Bose–Bose mixture on the square lattice with diagonals at filling 1/2 + 1/2

Each site of the infinite square lattice with diagonals (both diagonals of every square are bonds) holds any number of bosons a and b, with n = n_a + n_b. A site has 4 side bonds and 4 diagonal bonds.
H = −Σ_side K_ij − Σ_diagonal K_ij + Σ u_i, with K_ij = a_i†a_j + ½b_i†b_j + h.c. and u = 20n_a(n_a − 1) + 20n_b(n_b − 1) + 60n_a n_b.
Bound e, the lowest energy per site at mean density ⟨n_a⟩ = 1/2 and ⟨n_b⟩ = 1/2.

Bounds and percentage ranges are rounded outwards (lower ends down, upper ends up). Gaps and other percentages come from the printed numbers.

Anderson's bound writes H as a sum of overlapping cluster Hamiltonians h, each at least its lowest level. A chemical potential handles the density: replacing u by v = u − 2.39n_a − 4.42n_b shifts e by −3.405. Each h conserves N = Σ n, so small N can be diagonalized (levels at or near the minimum are rounded down, to certified floors). For the tail of large N, h is bounded by a sum of one-site floors, since K_ij ≤ κ_i + κ_j with κ = n_a + ½n_b, and minimizing over the composition gives u ≥ 20n² − 20n. Of the coefficients of n_a and n_b, the lower is used for n.
A side bond has h = −K₁₂ + (1/8)(v₁ + v₂). On |a, b⟩, |ab, 0⟩ (symmetrized) it is [−0.85125, −3/2; −3/2, 6.64875]. For N = 0…2 the lowest levels, with their (N_a, N_b), are 0, −1.2988 (1, 0), −1.2991 (2, 0). For whole n the floor is 2.5n² − 3.79875n ≥ 3n − 4.29875 on each end, so h ≥ 3N − 8.5975, which is at least 0.4025 from N = 3 on.
A diagonal bond has the same h as a side bond.
So e ≥ 3.405 + 2 × (−1.2991) + 2 × (−1.2991) ≥ −1.792.

Trial states bound e from above. The best Gutzwiller product of one-site states that was found without phase separation has n = 1. On-site energy 0 and hopping 0 give e ≤ 0.000. Products of clusters of 2 sites, holding 1/4 of the diagonal bonds, give −0.031. Those of 3 sites, holding 1/3 of the side bonds and 1/6 of the diagonal bonds, give −0.066. Separating the species, each at density 1, in a Mott state dressed with particle–hole pairs, gives 1/2 × (−0.386) + 1/2 × (−0.099), or e ≤ −0.242.

In the table, a cluster's bonds first have equal weights within a class, each with its share of its ends. Then each u, n_a, n_b and bond gets its own weight. The chemical potential is optimized for every entry. Sectors up to the listed N are certified one by one, on symmetric states, which hold the lowest level by Perron–Frobenius. A 4-clique is four mutually bonded sites, and also counts as two triangles on one bond. Gaps from the reweighted bounds to −0.242 are relative to T = 0.470, the size of the retained hopping energy in the phase-separated state.
clusters | sites | N ≤ | states in the largest sector | e ≥ (equal) | e ≥ (reweighted) | gap | seconds
bonds | 2, 2 | 18 | 50 | −1.789 | −1.789 | 329% | 1
pairs of adjacent bonds of one class | 3, 3 | 6 | 52 | −1.310 | −1.200 | 204% | 0.5
triangles | 3 | 6 | 52 | −1.223 | −1.197 | 203% | 0.3
4-cliques | 4 | 8 | 177 | −0.967 | −0.967 | 154% | 0.3
two triangles on one bond | 4, 4, 4 | 8 | 653 | −0.986 | −0.931 | 147% | 5

Once averaged over the lattice's symmetries, a state has the same ⟨n⟩, ⟨u⟩ and ⟨K⟩ throughout each class, and reweighting exploits that. The optimum of the equally weighted two triangles on one bond has these uncertified averages:
part | averages | its best share of the class's u or K
α: 2 sites of degree 2 | ⟨n⟩ = 1.00, ⟨u⟩ = 1.12 | 0.11
β: 1 site of degree 3 | ⟨n⟩ = 1.00, ⟨u⟩ = 1.18 | 0.11
γ: 1 site of degree 3 | ⟨n⟩ = 1.00, ⟨u⟩ = 1.44 | 0.44
2 side bonds α–β | ⟨K⟩ = 0.55 | 0.11
2 diagonal bonds α–γ | ⟨K⟩ = 0.61 | 0.76
1 side bond β–γ | ⟨K⟩ = 0.54 | 0.43
δ: 4 sites of degree 3 | ⟨n⟩ = 1.00, ⟨u⟩ = 0.39 | 0.33
4 side bonds δ–δ | ⟨K⟩ = 0.16 | 0.44
2 diagonal bonds δ–δ | ⟨K⟩ = 0.21 | 0.23
ε: 2 sites of degree 2 | ⟨n⟩ = 1.00, ⟨u⟩ = 1.69 | <0.01
ζ: 2 sites of degree 3 | ⟨n⟩ = 1.00, ⟨u⟩ = 1.97 | 0.01
2 side bonds ε–ζ | ⟨K⟩ = 0.78 | 0.01
2 diagonal bonds ε–ζ | ⟨K⟩ = 0.95 | 0.01
1 side bond ζ–ζ | ⟨K⟩ = 0.81 | 0.01
After reweighting, ⟨u⟩ = 1.13 to 1.15 on sites, ⟨K⟩ = 0.52 on side bonds and ⟨K⟩ = 0.52 on diagonal bonds. Leaving the weights of n, of u or of the bonds unoptimized gives −0.968, −0.978 or −0.968. With all weights free, also making equivalent sites agree on every P(n) up to n = 4 gives −0.930. Thus −0.930 ≤ e ≤ −0.242, and the Gutzwiller bound is too high by 51% to 198% of T.

With the hopping scaled by s, using reweighted two triangles on one bond:
s | e ≥ | Gutzwiller e ≤
1/4 | −0.046 | 0.000
1/2 | −0.201 | 0.000
3/4 | −0.490 | 0.000
5/4 | −1.524 | 0.000
3/2 | −2.255 | −0.150
2 | −4.040 | −1.167
As e is concave in s, the true hopping energy at s = 1 is at least (−4.04 + 0.242)/1 = −3.798 and at most (−0.242 + 0.046)/0.75 < −0.261.